The magnetization curve of the spin-(3/2, ½, ½) Heisenberg branched chain

Each cell n ∈ ℤ has spins aₙ, bₙ and cₙ of lengths 3/2, ½ and ½ (ħ = 1), and

H = H₀ − h Sᶻ_total, with H₀ = Σₙ [aₙ·cₙ + cₙ·aₙ₊₁ + 1.5 aₙ·bₙ].

Bound M, the ground state's Sᶻ per cell, for h ≥ 0.

Bounds on energies, M and h are rounded outwards (lower ones down, upper ones up). Widths come from the printed bounds.

Let e(h) be the ground-state energy per cell. At h = 1.6, the translates of

K = a₂·c₂ + 0.75 c₁·a₂ + 0.25 c₂·a₃ + 1.5 a₂·b₂ − 1.5 aᶻ₂ − 0.1 aᶻ₃ − 1.6 bᶻ₂ − 0.75 cᶻ₁ − 0.85 cᶻ₂

add up to H. The lowest sectors of K begin at −4.375 for total Sᶻ = −½ (26 states), −4.527 for ½ (26), −4.656 for 3/2 (20) and −4.548 for 5/2 (12). So e(1.6) ≥ −4.656.

Below, L ≤ e comes in the same way from clusters of up to eight spins, with the best added operator that cancels between translates. These are separate certificates, which are not printed, and L(1.6) = −4.539 improves on the bound from K. A matrix-product state with ⟨H₀⟩ ≤ ε and magnetization m (both rounded safely) gives e ≤ U = ε − hm, rounded up. Reversing all spins shows that M ≥ 0 for h > 0. A ground state at h is a trial state at h′, so (h′ − h)M ≤ U(h) − L(h′), and the best h′ on each side gives the last column. A cluster certificate proves M = 2.5 for h > 4.501.

h | ε | m | U | L | proved M
0 | −3.7218 | 0.5 | −3.7218 | −3.751 | within ±0.52
0.4 | −3.7218 | 0.5 | −3.9218 | −3.939 | 0.427 to 0.515
0.8 | −3.7218 | 0.5 | −4.1218 | −4.137 | 0.463 to 0.522
1.2 | −3.7218 | 0.5 | −4.3218 | −4.337 | 0.478 to 0.543
1.6 | −3.7218 | 0.5 | −4.5218 | −4.539 | 0.48 to 0.73
2 | −3.2347 | 0.767 | −4.7687 | −4.81 | 0.57 to 0.99
2.4 | −2.7048 | 1.0077 | −5.1232 | −5.163 | 0.78 to 1.24
2.8 | −2.0264 | 1.2684 | −5.5779 | −5.616 | 1.03 to 1.51
3.2 | −1.2425 | 1.53 | −6.1385 | −6.178 | 1.30 to 1.77
3.6 | −0.4534 | 1.7624 | −6.798 | −6.845 | 1.55 to 1.95
4 | 0.3719 | 1.9795 | −7.5461 | −7.577 | 1.75 to 2.17
4.4 | 1.6058 | 2.2718 | −8.3901 | −8.414 | 2.03 to 2.47
4.8 | 2.625 | 2.5 | −9.375 | −9.375 | 2.5

The trial energy −3.7218 − 0.5h exceeds L(0) by at most 0.0292 and L(1.6) by at most 0.0172, so 0.5 − 0.0292/h ≤ M ≤ 0.5 + 0.0172/(1.6 − h) in between. For 0.4 ≤ h ≤ 1.2, this keeps M within 0.42 to 0.55, where 1/2 is 1/5 of saturation. The trial state at h = 0 has, averaged over n, ⟨aᶻₙ⟩ = 1.043, ⟨bᶻₙ⟩ = −0.245, ⟨cᶻₙ⟩ = −0.297, ⟨aₙ·cₙ⟩ = −0.935, ⟨cₙ·aₙ₊₁⟩ = −0.935 and ⟨aₙ·bₙ⟩ = −1.235.

At h = 0.8, the rows 0 and 1.6 give (−3.751 + 4.1218)/0.8 ≤ M ≤ (−4.1218 + 4.539)/0.8. That interval depends on the cluster (a run of sites in the order a₁, b₁, c₁, a₂, …) as follows. The row c₁…a₃ beats the −4.656 of K on the same cluster, because K has only simple weights and no other added operator.

best of up to three clusters of each length, by the sum of both L | L(0) | L(1.6) | M(0.8) | width, as a part of saturation | time
a₁…a₂ | −3.819 | −4.876 | 0.37 to 0.95 | 23% | 0.2 s
c₁…a₃ | −3.815 | −4.609 | 0.38 to 0.61 | 9.2% | 0.3 s
a₁…c₂ | −3.784 | −4.584 | 0.42 to 0.58 | 6.4% | 0.6 s
a₁…a₃ | −3.751 | −4.549 | 0.463 to 0.534 | 2.8% | 4 s
first table (up to 8 spins) | −3.751 | −4.539 | 0.463 to 0.522 | 2.4% | 5 s

The rounded table can't prove an exactly flat plateau, but it limits how wide one can be. A state of magnetization M has ⟨H₀⟩ ≥ L + hM for every row of the first table. To be a ground state it must lie at or below every trial energy, which is possible only between the fields listed here for chosen values of M.

M | ⟨H₀⟩ ≥ | lowest h | highest h
1/2 | −3.737 | 0 | (−3.2347 + 3.737)/(0.767 − 0.5) ≤ 1.89
3/2 | −1.378 | (−1.378 + 2.0264)/(1.5 − 1.2684) ≥ 2.79 | (−0.4534 + 1.378)/(1.7624 − 1.5) ≤ 3.53